Ground-state conditions on ⟨X⟩ for the transverse-field Ising ferromagnet on the doubled tungsten carbide net, J = (−0.5, −1), h = 2.5

Spins 1/2 with Pauli matrices X, Y, Z sit on the infinite doubled tungsten carbide net (two copies, or layers, joined site by site). Its 3D cell has four sites (A1 to A4), and A3(−1,0,0) is A3 shifted by (−1,0,0) cells. Each cell's 14 bonds form two symmetry classes:
class 1, J₁ = −0.5: A1–A3, A1–A3(−1,0,0), A1–A3(0,1,0), A1–A3(0,0,1), A1–A3(−1,0,1), A1–A3(0,1,1), A2–A4, A2–A4(−1,0,0), A2–A4(0,1,0), A2–A4(0,0,1), A2–A4(−1,0,1), A2–A4(0,1,1) (in a layer, making separate nets)
class 2, J₂ = −1: A1–A2, A3–A4 (rungs, making dimers)
H = Σ J ZᵢZⱼ − h Σ Xᵢ counts each bond once, with h = 2.5. Bound x, the mean of ⟨X⟩ over the sites, from both sides, for every periodic state that has the least energy per site, e.

Bounds and ranges are rounded outwards (lower ends down, upper ends up). Widths and percentages come from the printed numbers.

Let z₁, z₂ be the means of ⟨ZZ⟩ over each class and x that of ⟨X⟩ over the sites. Then e = −1.5 z₁ − 0.5 z₂ − 2.5 x. A ground state is stationary, ⟨[H, O]⟩ = 0 for any local O. It is also stable, ⟨P†[H, P]⟩ ≥ 0, as no local operator P can lower its energy (Bratteli–Kishimoto–Robinson). Both conditions are linear in the state, so they survive averaging over symmetries.

Call A1 site 0 and its neighbours A3, A3(−1,0,0), A3(0,1,0), A3(0,0,1), A3(−1,0,1), A3(0,1,1), A2 sites 1 to 7. Then
  [H, Z₀]/2i = 2.5 Y₀
  [H, Y₀]/2i = −2.5 Z₀ + 0.5 X₀Z₁ + 0.5 X₀Z₂ + 0.5 X₀Z₃ + 0.5 X₀Z₄ + 0.5 X₀Z₅ + 0.5 X₀Z₆ + X₀Z₇
For P = aZ₀ + ibY₀, stability reads a²(2.5 x) + 2ab(2.5) + b²(2.5 x + 3z₁ + z₂) ≥ 0 for all real a and b. So x > 0 and, since |⟨ZZ⟩| ≤ 1, the determinant gives 2.5 x² + 4x ≥ 2.5. That alone proves x ≥ 0.480.
Stationarity of Y₀Z₁, with equivalent strings merged, is
  0.5 x + 2.5 ⟨Y₀Y₁⟩ − 2.5 z₁ + ⟨X₀Z₁Z₂⟩ + 0.5 ⟨X₀Z₁Z₄⟩ + ⟨X₀Z₁Z₅⟩ + ⟨X₀Z₁Z₇⟩ = 0.

Any state bounds e from above. These repeat a unit along the given cell vectors, perhaps with commuting or disjoint gates on top, so that interval arithmetic can evaluate them on the infinite lattice.
optimized unit | repeated by | e ≤
four unentangled spins | (1,0,0) (0,1,0) (0,0,1) | −2.7812
four spins with 14 commuting gates exp(−iθSᶻSᶻ), one a bond, in local axes | (1,0,0) (0,1,0) (0,0,1) | −2.7957
one 16-site cluster | (2,2,0) (1,0,1) (0,1,1) | −2.7912
one 16-site cluster joined by four 4-site gates | (1,2,0) (1,0,1) (1,0,−1) | −2.7944

The matrix ⟨P†Q⟩ over any list of operators is positive semidefinite in every state. A ground state averaged over symmetries keeps its energy, so entries can be equated under translations and 48 point operations, and many vanish or coincide by spin symmetries and time reversal. Optimizing over the remaining entries, or moments, is a semidefinite program, whose dual certificate is verified in interval arithmetic. The list is centred on A1, with 1 included, and reach is the sum of an operator's sites' distances from the centre, in bonds. This positivity uses X, Y, Z to reach 2 (102); H's own bond strings to reach 3 (49); other Pauli strings on bonds to reach 1 (56). Stability uses X, Y, Z to reach 2 (102); bond strings to reach 1 (63). The equations come from those short products O of two listed operators whose commutator needs no new moment. Each row minimizes and maximizes x, and also e where no trial energy is assumed.
row | constraints | moments | equations | x | width, of the possible 2 | e | seconds for x
1 | positivity, and e at most the unentangled state's | 335 | 0 | 0.532 to 0.797 | 13% | ≥ −2.8123 | 0.7
2 | positivity, and e at most the best trial state's | 335 | 0 | 0.567 to 0.761 | 9.7% | ≥ −2.8123 | 0.6
3 | positivity and stationarity, with no trial state | 335 | 6 | −0.954 to 0.954 | 95% | −2.8123 to 2.8123 | 0.5
4 | row 3, and stability for P on one site | 335 | 6 | 0.619 to 0.954 | 17% | −2.8123 to −2.5046 | 0.6
5 | row 3, and stability for sums of one-site operators | 447 | 30 | 0.628 to 0.941 | 16% | −2.8096 to −2.5952 | 1
6 | row 5, with bond strings in those sums | 1275 | 129 | 0.645 to 0.939 | 15% | −2.8055 to −2.6261 | 6
7 | row 6 without stationarity | 1275 | 0 | 0.643 to 0.948 | 15% | −2.8082 to −2.6214 | 6
8 | row 6, and e at most the best trial state's | 1275 | 129 | 0.645 to 0.696 | 2.6% | ≥ −2.8055 | 7
9 | row 8 with longer lists | 2603 | 129 | 0.648 to 0.682 | 1.7% | ≥ −2.8033 | 54

Row 9 takes products of spins two steps apart to reach 2 (423) for positivity. The trial energy alone (row 2) leaves a window of 0.194, stability and stationarity alone (row 6) leave 0.294, and together (row 8) they leave 0.051. With no wavefunction at all, the conditions prove e ≤ −2.6261, which is weaker than even the unentangled state.

The rows' certificates aren't printed. Row 9 gives the best lower bound on e, and a trial state the best upper one. So −2.8033 ≤ e ≤ −2.7957, which is 0.0145 to 0.0221 below the unentangled state's −2.7812. Quantum Monte Carlo on 864 sites at temperature 1/10 gives an uncertified −2.7973 ± 0.0008.
The result is 0.648 ≤ x ≤ 0.682, from row 9. The unentangled state has 0.625, which is ruled out, and the best trial state has 0.648. Row 8 also bounds other symmetry-averaged means:
mean | proved range
z₁ | 0.521 to 0.589
z₂ | 0.544 to 0.605
ZZ on A1–A1(1,0,0) (2 steps apart) | 0.497 to 0.578
ZZ on A1–A1(0,0,1) (2 steps apart) | 0.494 to 0.579
ZZ on A1–A3(1,1,0) (3 steps apart) | 0.482 to 0.582
ZZ on A1–A2(1,0,0) (3 steps apart) | 0.490 to 0.579

At other fields, row 6 needs no trial state to give:
h | x | e | width of e's range, relative to its lower end
1 | 0.251 to 0.792 | −2.1257 to −1.1913 | 44%
1.5 | 0.379 to 0.855 | −2.2846 to −1.6734 | 27%
2 | 0.511 to 0.906 | −2.5103 to −2.1497 | 14%
3 | 0.781 to 0.959 | −3.1723 to −3.1071 | 2.1%
3.5 | 0.904 to 0.971 | −3.6083 to −3.5922 | 0.45%
4.5 | 0.979 to 0.983 | −4.5739 to −4.5716 | 0.050%